Raising a lower bound a few operators at a time: one C–C π bond and one C–C σ bond of crotonaldehyde with its C1–C2 bond stretched to 3.80 Å

Crotonaldehyde (C₄H₆O, SMILES C/C=C/C=O, with its heavy atoms numbered from the left), with its C1–C2 bond stretched from 1.48 to 3.80 Å. Bond lengths in Å: C2–C3 1.33. We keep 4 electrons in 4 localized RHF/6-31G orbitals, and freeze the other 34. Filled in the mean field: 1 = π(C2–C3), 2 = σ(C1–C2). Empty: 3 = σ*(C1–C2), 4 = π*(C2–C3).

Let a_p and b_p remove an up and a down electron from orbital p, and E_pq = a_p†a_q + b_p†b_q. Then H = Σ h_pq E_pq + ½ Σ (pq|rs) (E_pq E_rs − δ_qr E_ps) is defined by these rounded integrals, with h_pq = h_qp and (pq|rs) = (qp|rs) = (rs|pq). Any others are set to zero. That can drop small repulsion integrals, apart from their mean field, which we add to h. With that and the rounding, this H is only a model of the active space. Energies are in millihartree.
h11 = −1385, h22 = −1274, h33 = −1034, h44 = −1156, h14 = −116, h23 = 284
(11|11) = 436, (11|22) = 279, (11|33) = 231, (11|44) = 450, (22|22) = 398, (22|33) = 367, (22|44) = 326, (33|33) = 415, (33|44) = 263, (44|44) = 501
(12|12) = 14, (13|13) = 6, (14|14) = 132, (23|23) = 177, (24|24) = 25, (34|34) = 11
(11|14) = −21, (11|23) = −109, (22|14) = 77, (22|23) = −73, (33|14) = 52, (33|23) = 33, (44|14) = 18, (44|23) = −139
(12|13) = −8, (12|24) = 17, (12|34) = −11, (13|24) = −10, (13|34) = 7, (14|23) = −47, (24|34) = −16

E₀ is the lowest energy of this finite-basis H for 4 electrons with total spin 0. ⟨H⟩ is linear in the moments γ_pq = ⟨E_pq⟩ and Γ(pq|rs) = ⟨E_pq E_rs⟩ − δ_qr γ_ps, the spin-free one- and two-electron reduced density matrices (RDMs). As H is real, we can take the state to be real, with γ_pq = γ_qp and Γ(pq|rs) = Γ(rs|pq) = Γ(qp|sr). Minimizing ⟨H⟩ over all values of the moments that meet a chosen set of necessary conditions is a semidefinite program, and gives a lower bound (the variational 2-RDM method, or bootstrap).

Our operators are the excitations E_pq, the triplet excitations M_pq = √6 b_p†a_q, the singlet pairs S_pq = b_q a_p + b_p a_q, the triplet pairs T_pq = √6 a_q a_p, the hole pairs S† and T†, and c_p = √2 a_p and c†. The square roots only clear fractions. Averaging a state over all directions of its spin leaves γ and Γ unchanged, so we always do so, for trial states too. Then γ and Γ determine the averages of our operators' products. Normal ordering gives
⟨E_pq†E_rs⟩ = δ_pr γ_qs + Γ(qp|rs)
⟨M_pq†M_rs⟩ = 3δ_pr γ_qs − Γ(qp|rs) − 2Γ(qs|rp)
⟨S_pq†S_rs⟩ = Γ(pr|qs) + Γ(ps|qr)
⟨T_pq†T_rs⟩ = Γ(pr|qs) − Γ(ps|qr)
For holes, add 2δ_pq w_rs + 2δ_rs w_pq − δ_ps w_rq − δ_rq w_ps to each Γ(pq|rs), where w = δ − γ.

The N-representability conditions that we impose are:
- Sum rules, two for the number of electrons and one for the total spin: R = Σ γ_pp − 4, R_pq = Σ_r Γ(pq|rr) − 3γ_pq and V_pq = Σ_r Γ(pr|rq) are zero.
- Box bounds: 0 ≤ γ_pp ≤ 2, 0 ≤ Γ(pp|qq) ≤ 4, and any other γ is within ±1 and Γ within ±2.
- ⟨A†A⟩ ≥ 0 for each single operator A above.
- The square O†O has ⟨O†O⟩ ≥ 0 for every real combination O of the operators in a chosen basis, so that their moment matrix ⟨A†B⟩ is positive semidefinite. It has a block for each type of operator, and the constant 1 counts as type E. Complete blocks give the P (S, T), Q (S†, T†) and G (E, M) conditions.

This H is small enough to diagonalize, so we do that first. To make a trial state, we take the main kets of the exact lowest state, and optimize and round their amplitudes. This trial state, which we don't normalize, gives an upper bound. In its kets, pq creates the singlet pair a_p†b_q† + a_q†b_p†, and pp creates a_p†b_p†.
ψ = 100|11 22⟩ − 50|11 33⟩ − 19|22 44⟩ + 14|11 23⟩ + 10|33 44⟩ − 6|12 34⟩ + 4|14 22⟩ − 3|14 33⟩ − 3|23 44⟩
Its energy is U ≈ −3516.225, and its correlation energy, counted from its first ket, is 120. The orbitals hold 1.92, 1.57, 0.43 and 0.08 electrons. By the gap we mean U minus the lower bound, and by a gain or loss a rise or fall of the lower bound. We also solve with complete blocks beforehand, and use that bound and E₀ to judge our progress and decide when to stop.

We start with these operators in the basis:
Complete blocks: E, M
The bound is then −3525.63.

At each step we look for single operators or small groups that would rule out the current minimizer, and shortlist them, mainly by cheap estimates that use ψ. We try each candidate by solving again, and keep the one that raises the bound most per operator. Those that we show or work through are picked afterwards: the winner, and a sample that favours large gains and violations. Choices are made before rounding, and ties or very near ties are broken arbitrarily. Gains, losses and computed bounds follow from the rounded gaps, so a very small gain or loss shows as zero. Moments, matrix entries, weights and other diagnostics are each rounded from unrounded values, so they can disagree in the last digits, or show as zero when small. Numbers are computed in floating point unless they are called proved. Proved bounds are rounded outwards, and the windows between them come from the printed numbers, as do percentages. By the minimizer we mean the optimal moments, taken near their analytic centre if they aren't unique.

The dual solution is a certificate: it writes ⟨H⟩ as the bound plus nonnegative terms, such as weighted squares. A term's slack is its value in ψ, so the slacks add up to the gap and show where the bound, or ψ, falls short. In a tight certificate, an operator's square can therefore have a large weight only if the operator nearly annihilates ψ. A certificate's split into squares isn't unique, so squares that we quote in different places can come from different splits. If a square averages to −v at the minimizer, forcing it up to zero should raise the bound by about kv²/2, where k is its stiffness. A new operator often gains more than that, since it allows other squares too. One extra solve gives the stiffness of every square: 1/k = gᵀ(∇²Φ)⁻¹g, where g is the gradient of that average with respect to the independent moments, and Φ = −μ Σ log det is the interior-point solver's barrier, summed over the blocks and scalar inequalities, at the central path's point with μ = gap/200.

Step 1. The gap is 9.40. We try 9 candidates, and show 6.
Slack in each block or other part of the certificate, leaving out any that rounds to zero: single operators 0.1, E 5.2, M 4.1.
Terms with most slack, taking at most one from each block: the square of E24 + 0.97 E12 − 0.6 E34 − 0.36 E13 + … with weight 33 has 3.8; the square of M24 + 0.95 M12 − 0.71 M13 − 0.21 M42 + … with weight 5.8 has 2.7.
(a) The minimizer has Γ(24|24) = −0.32 (0.00 in ψ; coefficient 25 in ⟨H⟩, counting every term with this moment), Γ(11|11) = 1.89, Γ(12|12) = −0.02, Γ(14|14) = −0.44, Γ(22|22) = 1.56 and Γ(44|44) = 0.101. For O = S44 + 0.2 S11 + 0.2 S22,
⟨O†O⟩ = 2Γ(44|44) + 0.08Γ(11|11) + 0.08Γ(22|22) + 0.8Γ(14|14) + 0.8Γ(24|24) + 0.16Γ(12|12) = 0.202 + 0.151 + 0.125 − 0.352 − 0.256 − 0.003 = −0.133, against 0.12 in ψ.
Adding S11, S22 and S44 would give the enlarged matrix the lowest eigenvalue −0.12, whose eigenvector's square has stiffness 180, which suggests a gain of 1.3. They gain 2.03.
(b) The minimizer has Γ(13|42) = 0.017 (0.000 in ψ; coefficient −20 in ⟨H⟩), Γ(22|33) = 0.030 (0.041 in ψ), Γ(11|44) = 0.005, Γ(12|43) = −0.003, Γ(14|41) = 0.005 and Γ(23|32) = 0.029. For O = T14 + T23,
⟨O†O⟩ = [Γ(11|44) − Γ(14|41)] + [Γ(22|33) − Γ(23|32)] + 2[Γ(12|43) − Γ(13|42)] = 0.000 + 0.001 − 0.040 = −0.039, against 0.032 in ψ.
Adding T14 and T23 would give eigenvalue −0.019 and stiffness 140, so we expect 0.03. They gain 0.06.
(c) The minimizer has Γ(13|13) = −0.29 (0.00 in ψ; coefficient 6 in ⟨H⟩), γ11 = 1.89, γ22 = 1.585, γ33 = 0.42, Γ(23|23) = −0.77 and Γ(33|33) = 0.38. For O = S22† + 0.9 S11† + 0.6 S33†,
⟨O†O⟩ = [4 − 4γ22 + 2Γ(22|22)] + 0.81[4 − 4γ11 + 2Γ(11|11)] + 0.36[4 − 4γ33 + 2Γ(33|33)] + 3.6Γ(12|12) + 2.4Γ(23|23) + 2.16Γ(13|13) = 0.78 + 0.18 + 1.11 − 0.07 − 1.85 − 0.63 = −0.48, against 0.14 in ψ.
Adding S11†, S22† and S33† would give eigenvalue −0.23 and stiffness 10, so we expect 0.26. They gain 0.35.
Gains from other candidates: S22, S33 and S44 → 0.82; S11†, S33† and S44† → 0.40; T14† and T23† → 0.06.
We keep S11, S22 and S44. To see why S44 and S11 go together, note that S44|22 44⟩ = S11|11 22⟩. These kets have amplitudes −19 and 100 in ψ, so they cancel in S44 + 0.19 S11. Its square averages to 0.0001 in ψ, against 0.14 for S44 alone. The new certificate has S11 in the square of S44 + 0.22 S11 + 0.08 S22, with weight 40, and its cross terms with S11 supply 35 of the coefficient 132 of Γ(14|14) in ⟨H⟩.

Step 2. The gap is 7.37. We try 10 candidates, and show 8.
(a) The minimizer has Γ(24|34) = 0.072 (0.00 in ψ; coefficient −32 in ⟨H⟩), Γ(11|11) = 1.88, Γ(12|13) = 0.08, Γ(14|14) = −0.41, Γ(22|33) = 0.03, Γ(23|32) = 0.03 and Γ(44|44) = 0.10. For O = S44 − 0.9 S23 + 0.2 S11,
⟨O†O⟩ = 2Γ(44|44) + 0.81[Γ(22|33) + Γ(23|32)] + 0.08Γ(11|11) − 3.6Γ(24|34) + 0.8Γ(14|14) − 0.72Γ(12|13) = 0.20 + 0.05 + 0.15 − 0.26 − 0.33 − 0.06 = −0.25, against 0.054 in ψ.
Adding S23 would give eigenvalue −0.20 and stiffness 52, so we expect 1.0. It gains 0.86.
(b) The minimizer has Γ(24|24) = −0.130 (0.00 in ψ; coefficient 25 in ⟨H⟩), Γ(13|13) = −0.154 (0.00 in ψ; coefficient 6 in ⟨H⟩), Γ(12|12) = 0.03, Γ(14|14) = −0.410, Γ(22|22) = 1.53, Γ(23|23) = −0.772, Γ(33|33) = 0.388, Γ(34|34) = 0.065 and Γ(44|44) = 0.099. For O = S33 + 0.9 S44 + 0.6 S22 + 0.3 S11,
⟨O†O⟩ = 2Γ(33|33) + 1.62Γ(44|44) + 0.72Γ(22|22) + 0.18Γ(11|11) + 3.6Γ(34|34) + 2.4Γ(23|23) + 1.2Γ(13|13) + 2.16Γ(24|24) + 1.08Γ(14|14) + 0.72Γ(12|12) = 2.376 (diagonal) − 2.506 (cross terms) = −0.130, against 0.091 in ψ.
Adding S33 would give eigenvalue −0.061 and stiffness 46, so we expect 0.09. It gains 0.36.
Gains from other candidates: S11†, S22† and S23† → 0.10; S11† and S23† → 0.01; S11†, S23† and S44† → 0.43; S11† and S44† → 0.15; T14 and T23 → 0.02; T14† and T23† → 0.02.
We keep S23, which takes a singlet pair from σ(C1–C2) and σ*(C1–C2). The new certificate has S23 in the square of S44 + 0.22 S11 + 0.1 S22 − 0.1 S23, with weight 38, and its cross terms with S23 supply −15 of the coefficient −32 of Γ(24|34) in ⟨H⟩.

Step 3. The gap is 6.51. We try 6 candidates, and show 4.
Terms with most slack: the square of E12 + 0.79 E24 − 0.58 E34 − 0.49 E13 + … with weight 25 has 2.2; the square of S44 + 0.22 S11 + 0.1 S22 − 0.1 S23 with weight 38 has 1.0; the square of M23 + 0.77 M44 + 0.43 M22 − 0.4 M32 + … with weight 21 has 0.9.
The off-diagonal moments that lower the minimizer's energy most, relative to ψ, are Γ(14|14) = −0.40 (−0.37 in ψ; coefficient 132 in ⟨H⟩), Γ(24|24) = −0.14 (0.00 in ψ; coefficient 25 in ⟨H⟩) and Γ(14|23) = 0.115 (0.081 in ψ; coefficient −94 in ⟨H⟩).
The minimizer has Γ(11|11) = 1.876 (1.901 in ψ) and Γ(14|14) = −0.40 (−0.37 in ψ; coefficient 132 in ⟨H⟩). For A = S11† and B = S44†,
⟨A†A⟩ = 4 − 4γ11 + 2Γ(11|11) = 0.152
⟨A†B⟩ = 2Γ(14|14) = −0.804, ⟨B†B⟩ = 4 − 4γ44 + 2Γ(44|44) = 3.78
So O = A + 0.2B has ⟨O†O⟩ = −0.018, against 0.0003 in ψ.
Adding S11† and S44† would give eigenvalue −0.018 and stiffness 590, so we expect 0.10. They gain 0.12.
Other candidates:
add | lowest eigenvector of the enlarged matrix | eigenvalue −v | eigenvector's square in ψ | k | kv²/2 | gain
S33 | 0.7 S44 + 0.6 S33 + 0.3 S22 + 0.2 S11 + … | −0.20 | 0.012 | 25 | 0.50 | 0.60
S11†, S23†, S44† | 0.8 S11† − 0.5 S23† + 0.2 S44† | −0.066 | 0.018 | 50 | 0.11 | 0.23
S11†, S33†, S44† | S11† + 0.2 S44† + 0.09 S33† | −0.042 | 0.024 | 190 | 0.17 | 0.21
We keep S33, which takes a singlet pair from σ*(C1–C2). Note that S33|11 33⟩ = S22|11 22⟩. These kets have amplitudes −50 and 100 in ψ, so they cancel in S33 + 0.5 S22. Its square averages to 0.0007 in ψ, against 0.77 for S33 alone. The new certificate has S33 in the square of S23 + 0.65 S33 + 0.19 S22 + 0.04 S11 + …, with weight 33, and its cross terms with S33 supply 3.4 of the coefficient 6 of Γ(13|13) in ⟨H⟩.

Step 4. The gap is 5.91. We try 7 candidates, and show 5.
Slack by part: E 3.7, M 1.5, S 0.7.
(a) The minimizer has Γ(12|43) = 0.033 (0.000 in ψ; coefficient −22 in ⟨H⟩) and γ44 = 0.099 (0.085 in ψ). For A = T14† and B = T23†,
⟨A†A⟩ = 6 − 3γ11 − 3γ44 + Γ(11|44) − Γ(14|41) = 0.00
⟨A†B⟩ = Γ(12|43) − Γ(13|42) = 0.050, ⟨B†B⟩ = 6 − 3γ22 − 3γ33 + Γ(22|33) − Γ(23|32) = 0.00
So O = A − B has ⟨O†O⟩ = −0.10, against 0.032 in ψ.
Adding T14† and T23† would give eigenvalue −0.046 and stiffness 380, so we expect 0.40. They gain 0.37.
(b) The minimizer has Γ(12|43) = 0.033 (0.000 in ψ; coefficient −22 in ⟨H⟩), Γ(13|42) = −0.016 (0.000 in ψ; coefficient −20 in ⟨H⟩), Γ(11|44) = 0.01, Γ(14|41) = 0.00, Γ(22|33) = 0.03 and Γ(23|32) = 0.03. For O = T14 − T23,
⟨O†O⟩ = [Γ(11|44) − Γ(14|41)] + [Γ(22|33) − Γ(23|32)] − 2[Γ(12|43) − Γ(13|42)] = 0.010 + 0.000 − 0.098 = −0.088, against 0.032 in ψ.
Adding T14 and T23 would give eigenvalue −0.046 and stiffness 380, so we expect 0.40. They gain 0.37.
(c) The minimizer has Γ(12|13) = 0.04 (0.00 in ψ; coefficient −16 in ⟨H⟩). For A = S11†, B = S23† and C = S44†,
⟨A†A⟩ = 4 − 4γ11 + 2Γ(11|11) = 0.183
⟨A†B⟩ = 2Γ(12|13) = 0.075, ⟨B†B⟩ = 2 − γ22 − γ33 + Γ(22|33) + Γ(23|32) = 0.07
⟨A†C⟩ = 2Γ(14|14) = −0.81, ⟨B†C⟩ = 2Γ(24|34) = −0.05, ⟨C†C⟩ = 4 − 4γ44 + 2Γ(44|44) = 3.79
So O = A − 0.7B + 0.2C has ⟨O†O⟩ = −0.046, against 0.033 in ψ.
Adding S11†, S23† and S44† would give eigenvalue −0.032 and stiffness 110, so we expect 0.06. They gain 0.10.
Gains from other candidates: S14 → 0.29; S11†, S22† and S23† → 0.19.
We keep S14, which takes a singlet pair from π(C2–C3) and π*(C2–C3). Since S14 takes an electron from the nearly empty π*(C2–C3), it nearly annihilates ψ, and its square averages to only 0.013 there. The new certificate has S14 in the square of S44 + 0.91 S14 − 0.37 S23 + 0.17 S11 + …, with weight 29, and its cross terms with S14 supply −20 of the coefficient −22 of Γ(12|43) in ⟨H⟩.

Step 5. The gap is 5.62. We try 10 candidates, and show 6.
(a) The minimizer has Γ(13|13) = −0.06 (0.00 in ψ; coefficient 6 in ⟨H⟩) and Γ(12|12) = −0.030 (0.000 in ψ; coefficient 14 in ⟨H⟩). For A = S11†, B = S22†, C = S33† and D = S44†,
⟨A†A⟩ = 4 − 4γ11 + 2Γ(11|11) = 0.18
⟨A†B⟩ = 2Γ(12|12) = −0.06, ⟨B†B⟩ = 4 − 4γ22 + 2Γ(22|22) = 0.78
⟨A†C⟩ = 2Γ(13|13) = −0.12, ⟨B†C⟩ = 2Γ(23|23) = −1.55, ⟨C†C⟩ = 4 − 4γ33 + 2Γ(33|33) = 3.08
⟨A†D⟩ = 2Γ(14|14) = −0.80, ⟨B†D⟩ = 2Γ(24|24) = −0.18, ⟨C†D⟩ = 2Γ(34|34) = 0.12, ⟨D†D⟩ = 4 − 4γ44 + 2Γ(44|44) = 3.79
So O = A + 0.9B + 0.5C + 0.2D has ⟨O†O⟩ = −0.25, against 0.008 in ψ.
Adding S11†, S22†, S33† and S44† would give eigenvalue −0.12 and stiffness 90, so we expect 0.65. They gain 0.70.
(b) The minimizer has Γ(12|12) = −0.030 (0.000 in ψ; coefficient 14 in ⟨H⟩), Γ(13|13) = −0.059 (0.00 in ψ; coefficient 6 in ⟨H⟩), γ11 = 1.902, γ22 = 1.574, γ33 = 0.427, Γ(11|11) = 1.89, Γ(22|22) = 1.538, Γ(23|23) = −0.773 and Γ(33|33) = 0.39. For O = S22† + 0.5 S11† + 0.5 S33†,
⟨O†O⟩ = [4 − 4γ22 + 2Γ(22|22)] + 0.25[4 − 4γ11 + 2Γ(11|11)] + 0.25[4 − 4γ33 + 2Γ(33|33)] + 2Γ(12|12) + 2Γ(23|23) + Γ(13|13) = 0.780 + 0.043 + 0.768 − 0.060 − 1.546 − 0.059 = −0.074, against 0.036 in ψ.
Adding S11†, S22† and S33† would give eigenvalue −0.047 and stiffness 130, so we expect 0.14. They gain 0.27.
Gains from other candidates: S12, S13 and S34 → 0.16; S12, S24 and S34 → 0.29; T14 and T23 → 0.11; T14† and T23† → 0.11.
We keep S11†, S22†, S33† and S44†. Note that S11†|22 44⟩ = S44†|11 22⟩. These kets have amplitudes −19 and 100 in ψ, so they cancel in S11† + 0.19 S44†. Its square averages to 0.0001 in ψ, against 0.14 for S11† alone. The new certificate has S44† in the square of S22† + 0.71 S11† + 0.46 S33† + 0.19 S44†, with weight 5.7, and its cross terms with S44† supply 2.0 of the coefficient 11 of Γ(34|34) in ⟨H⟩.

Step 6. The gap is 4.92. We try 10 candidates, and show 9.
(a) The minimizer has Γ(14|23) = 0.14 (0.08 in ψ; coefficient −94 in ⟨H⟩) and Γ(23|44) = 0.023 (0.009 in ψ; coefficient −278 in ⟨H⟩). For A = S34, B = S24 and C = S12,
⟨A†A⟩ = Γ(33|44) + Γ(34|43) = 0.028
⟨A†B⟩ = Γ(23|44) + Γ(24|43) = 0.030, ⟨B†B⟩ = Γ(22|44) + Γ(24|42) = 0.07
⟨A†C⟩ = Γ(13|24) + Γ(14|23) = 0.267, ⟨B†C⟩ = Γ(12|24) + Γ(14|22) = 0.02, ⟨C†C⟩ = Γ(11|22) + Γ(12|21) = 1.50
So O = A − 0.3B − 0.2C has ⟨O†O⟩ = −0.028, against 0.026 in ψ.
Adding S12, S24 and S34 would give eigenvalue −0.025 and stiffness 1600, so we expect 0.50. They gain 0.35, though none of them helps alone.
(b) The minimizer has Γ(14|23) = 0.143 (0.08 in ψ; coefficient −94 in ⟨H⟩), Γ(34|43) = −0.014 (−0.007 in ψ; coefficient 11 in ⟨H⟩), Γ(13|24) = 0.124 (0.105 in ψ; coefficient −20 in ⟨H⟩), Γ(11|22) = 2.99, Γ(12|21) = −1.49 and Γ(33|44) = 0.043. For O = S34 − 0.2 S12,
⟨O†O⟩ = [Γ(33|44) + Γ(34|43)] + 0.04[Γ(11|22) + Γ(12|21)] − 0.4[Γ(13|24) + Γ(14|23)] = 0.0290 + 0.0600 − 0.1068 = −0.0178, against 0.025 in ψ.
Adding S12 and S34 would give eigenvalue −0.018 and stiffness 1500, so we expect 0.24. They gain 0.20, though neither helps alone.
(c) The minimizer has Γ(14|23) = 0.14 (0.08 in ψ; coefficient −94 in ⟨H⟩) and Γ(34|43) = −0.014 (−0.007 in ψ; coefficient 11 in ⟨H⟩). For A = S34, B = S12 and C = S13,
⟨A†A⟩ = Γ(33|44) + Γ(34|43) = 0.028
⟨A†B⟩ = Γ(13|24) + Γ(14|23) = 0.267, ⟨B†B⟩ = Γ(11|22) + Γ(12|21) = 1.50
⟨A†C⟩ = Γ(13|34) + Γ(14|33) = 0.05, ⟨B†C⟩ = Γ(11|23) + Γ(12|31) = 0.08, ⟨C†C⟩ = Γ(11|33) + Γ(13|31) = 0.40
So O = A − 0.2B − 0.1C has ⟨O†O⟩ = −0.022, against 0.024 in ψ.
Adding S12, S13 and S34 would give eigenvalue −0.021 and stiffness 1500, so we expect 0.33. They gain 0.26, though none of them helps alone.
Gains from other candidates: S12†, S13† and S34† → 0.34; S12†, S24† and S34† → 0.24; S12† and S34† → 0.19; S23† → 0.02; T14 and T23 → 0.01; T14† and T23† → 0.01.
We keep S12, S24 and S34. Note that S34|12 34⟩ = −2 S12|11 22⟩. These kets have amplitudes −6 and 100 in ψ, so they cancel in S34 − 0.12 S12. Its square averages to 0.016 in ψ, against 0.039 for S34 alone. The new certificate has S12 in the square of S34 − 0.32 S24 − 0.15 S12, with weight 21, and its cross terms with S12 supply −6.2 of the coefficient −20 of Γ(13|24) in ⟨H⟩.

With 13 operators added, the bound is −3520.80 and the gap is 4.57. We stop here, because little is left to gain in this way.

To judge what completing one block would gain, we can add up kv²/2 over the negative eigenvectors that it would have at the last minimizer:
block | lowest eigenvalue | Σ kv²/2 | gain
S | −0.00030 | <0.01 | 0.01
S† | −0.030 | 0.26 | 0.31
T | −0.033 | 0.22 | 0.24
T† | −0.033 | 0.22 | 0.24
Completing every block, which gives all of P, Q and G, would leave a gap of 4.13. Adding the T1 and T2 conditions as well, ⟨O†O + OO†⟩ ≥ 0 for every cubic O, would leave 0.301.

To see which of the first 5 choices still matter, we take each out of the final basis in turn:
operators | gain when added | loss if removed now
S11, S22, S44 | 2.03 | 2.18
S23 | 0.86 | 1.79
S33 | 0.60 | 1.12
S14 | 0.29 | 0.93
S11†, S22†, S33†, S44† | 0.70 | 0.76

A cheaper search takes the candidate with the highest score per operator at each step, without trying the others. Let −v be the lowest eigenvalue that the candidate's block would have at the minimizer, and s the average in ψ of that eigenvector's square. To offset the factors √6, we divide the violations in blocks M, T and T† by 3 before comparing them. From the same start, each score picks up to 13 operators, and stops sooner if it finds no candidate that fits. These are its picks, and the gap after each:
By the violation v: S11†, S22†, S33† and S44† → 7.17; S23† → 6.31; S14† → 5.95; S11, S22, S33 and S44 → 5.28; S23 → 4.89; S12† and S34† → 4.52.
By the relative violation v/(v + s): T14 and T23 → 9.34; S22† and S33† → 9.33; S23† → 9.32; S14† → 9.19; S11† → 8.00; S44† → 5.79; S11, S22, S33 and S44 → 5.23; S23 → 4.88.
By their product v²/(v + s): S11†, S22†, S33† and S44† → 7.17; S23† → 6.31; S14† → 5.95; S11, S22, S33 and S44 → 5.28; S23 → 4.89; S12† and S34† → 4.52.
By the estimate kv²/2, capped at gap × v/(v + s): S11, S22 and S44 → 7.37; S23 → 6.51; S33 → 5.91; T14 and T23 → 5.54; S11†, S22†, S33† and S44† → 5.14; S14 → 4.91; S23† → 4.88.
The search above left 4.57 after 13 operators.

For a proof in whole numbers, we take the conditions that we chose, and leave out operators or split blocks wherever that loses little. We then search for whole numbers near their sum-of-squares certificate for 10⟨H⟩, by lattice reduction and simulated annealing, having found nothing good enough for 4⟨H⟩. Each Gram matrix Z below is given by its lower triangle. It is positive semidefinite, since in Gaussian elimination no pivot is negative, and a zero pivot has only zeros beside it, and so Σ Z_AB ⟨A†B⟩ ≥ 0.

1: 6098
E33: −3053 1564
E14: −1856 767 1436
E22: −2854 1413 930 1344
E23: −906 613 −412 348 873
E32: −331 255 −291 113 460 247
E41: −351 136 312 180 −119 −78 69
E44: −66 0 188 44 −133 −77 44 36
Pivots: 6098, 35, 130, 0.20, 2.2, 0.09, 0.02, 0.14

E34: 200
E12: 43 176
E24: 96 114 115
E13: 87 55 68 59
E21: −85 −20 −43 −37 37
E43: −29 −65 −47 −25 13 25
E31: −25 −15 −19 −14 11 7 4
E42: 9 18 13 7 −4 −7 −2 2
Pivots: 200, 167, 17, 11, 0.71, 0.06, 0.09, 0.02

M14: 346
M44: 53 191
M23: −15 53 140
M33: 16 106 0 84
M22: −33 −22 64 −13 63
M32: 23 −40 −61 −12 −23 30
M41: −76 −17 5 −7 10 −5 17
Pivots: 346, 183, 123, 17, 7.6, 0.05, 0.02

S23: 545
S14: −166 387
S44: −61 146 269
S33: 331 −12 37 254
S22: 84 30 46 83 33
S11: −14 13 52 3 7 11
Pivots: 545, 336, 214, 22, 0.005, 0.03

S34: 217
S24: −77 28
S12: −32 11 5
Pivots: 217, 0.68, 0.10

S22†: 76
S11†: 38 34
S33†: 38 19 19
S44†: 10 8 5 2
Pivots: 76, 15, 0, 0.08

Sum rules: −7147 R + 2242 R11 − 748 R14 + 543 R22 − 2180 R23 + 68 R33 + 2557 R44 − 152 V11 + 276 V14 + 74 V22 − 292 V23 + 149 V33 − 57 V44
Subtract the averages of all these from 10⟨H⟩. For example, these coefficients of 10⟨H⟩ split as follows:
γ14: −2320 = −4462 (E) − 102 (M) + 2244 (sum rules)
γ23: 5680 = −1172 (E) + 312 (M) + 6540 (sum rules)
Γ(11|23): −2180 = −2180 (sum rules)
Γ(12|21): 140 = 213 (E) + 5 (S) − 78 (sum rules)
Γ(14|14): 1320 = 624 (E) + 456 (M) + 208 (S) + 32 (S†)
Γ(14|22): 1540 = 2220 (E) + 46 (M) + 22 (S) − 748 (sum rules)
Γ(14|23): −940 = −820 (E) − 56 (M) − 64 (S)
Γ(22|23): −1460 = 922 (E) − 246 (M) + 336 (S) − 2472 (sum rules)
Γ(23|23): 1770 = 920 (E) + 366 (M) + 332 (S) + 152 (S†)
Γ(23|33): 660 = 1736 (E) + 72 (M) + 1324 (S) − 2472 (sum rules)
The remainder is −35210 − 2γ11 + 40Γ(11|44) + 2Γ(22|33), which by the box bounds is at least −35214.
So E₀ ≥ −35214/10. The computed bound was −3520.80, so this shorter proof gives up 0.60.

With the trial state, we have proved −3521.40 ≤ E₀ ≤ −3516.22, a window of 5.18, or 4.3% of ψ's correlation energy. Our earlier diagonalization gave E₀ ≈ −3516.48, so the lower bound is off by 4.92 and the upper by 0.26.